A one-dimensional cluster A₃B with contact forces

The real line holds three bosons A of mass 3 and one particle B of mass 1. H = Σpᵢ²/2mᵢ + Σgᵢⱼδ(xᵢ − xⱼ) over six pairs (ħ = 1), where g(AA) = −1 and g(AB) = −1. Is A₃B stable, and where is the bottom E of its spectrum?

Decimal bounds, including those on the margin of stability, are rounded outwards (lower ones down, upper ones up). Percentages come from the printed bounds.

A pair of reduced mass μ has the cusp exp(−κ|x|), with κ = −μg: κ(AA) = 1 × 3/2 = 3/2 and κ(AB) = 1 × 3/4 = 3/4. So A₂ is bound at −½ × 3/2 × 1 = −3/4 and AB is bound at −½ × 3/4 × 1 = −3/8.

Hall–Post: the internal kinetic energy is the sum of the pairs' relative ones with weights (mᵢ + mⱼ)/10, and each weight divides that pair's energy. That gives E ≥ −3 × (3/4)/(3/5) − 3 × (3/8)/(2/5) = −105/16 = −6.5625.

Barta: E is at least the least Hψ/ψ of any positive ψ. The product ψ of the six cusps cancels every δ, and decays in each gap at the rate a = Σκ of the pairs spanning it. With vᵢ = −∂ᵢ ln ψ/mᵢ, the two orderings up to reflection have
ordering | a | v | Hψ/ψ = −Σ½mv² | probability
AAAB | 15/4, 9/2, 9/4 | −5/4, −1/4, 3/4, 9/4 | −75/32 − 3/32 − 27/32 − 81/32 = −93/16 | 5/8
AABA | 15/4, 9/2, 15/4 | −5/4, −1/4, 3/4, 5/4 | −75/32 − 3/32 − 9/32 − 75/32 = −81/16 | 3/8
The least value, in AAAB, proves E ≥ −93/16 = −5.8125. The probabilities go as 1/Πa, and averaging gives E ≤ −177/32 ≤ −5.5312.

The v need not be a gradient. Squaring ∂ᵢ + mᵢvᵢ proves E ≥ −max Σ½mv² whenever the separation speeds of two neighbours, before and after their exchange, add up to at least −2g: 2 for AA and 2 for AB. The optimum rounds to this, with v reversed and negated in mirror images.
ordering | v | Σ½mv²
AAAB | −1.24, −0.24, 0.76, 2.14 | 5.549
AABA | −1.29, −0.29, 0.71, 1.33 | 5.5277
In AAAB, for instance, AA has 2 × 1 = 2 and AB has 1.38 + 0.62 = 2 with AABA. Hence E ≥ −5.549.

For an upper bound, let the rate in a gap depend freely on the two groups that it separates: a = 3.8 for A–A₂B, 2.2 for B–A₃ and 4.5 for A₂–AB.
ordering | probability | v | Σ½mv² | contacts Σga
AAAB | 0.6333 | −19/15, −7/30, 23/30, 2.2 | 5.790 | −3.8 − 4.5 − 2.2 = −10.5
AABA | 0.3667 | −19/15, −7/30, 0.7, 19/15 | 5.140 | −3.8 − 4.5 − 3.8 = −12.1
The unrounded entries give E ≤ −5.5350, and sums of 3, 8 and 24 such functions, with identical particles told apart and then symmetrized, give −5.5367, −5.5374 and −5.5376 (0.86 s).

Against E ≤ −5.5376, relative gaps are 19% for Hall–Post, 5.0% for Barta and 0.072% for the unrounded v, whose bound is −5.5416 (9 ms). Uncertified, the optimum's multipliers (and the trial state) give probability 0.652 (0.642) to AAAB and 0.348 (0.358) to AABA, while ⟨δ⟩ is 2.22 (2.22) for AA and 1.48 (1.47) for AB.

The same bound on the fragments gives thresholds of −3 for B + A₃, at least −1.9728 for A + A₂B and −9/8 for A₂ + AB. So A₃B is stable, by at least 2.5376 and at most 2.5416, against B + A₃.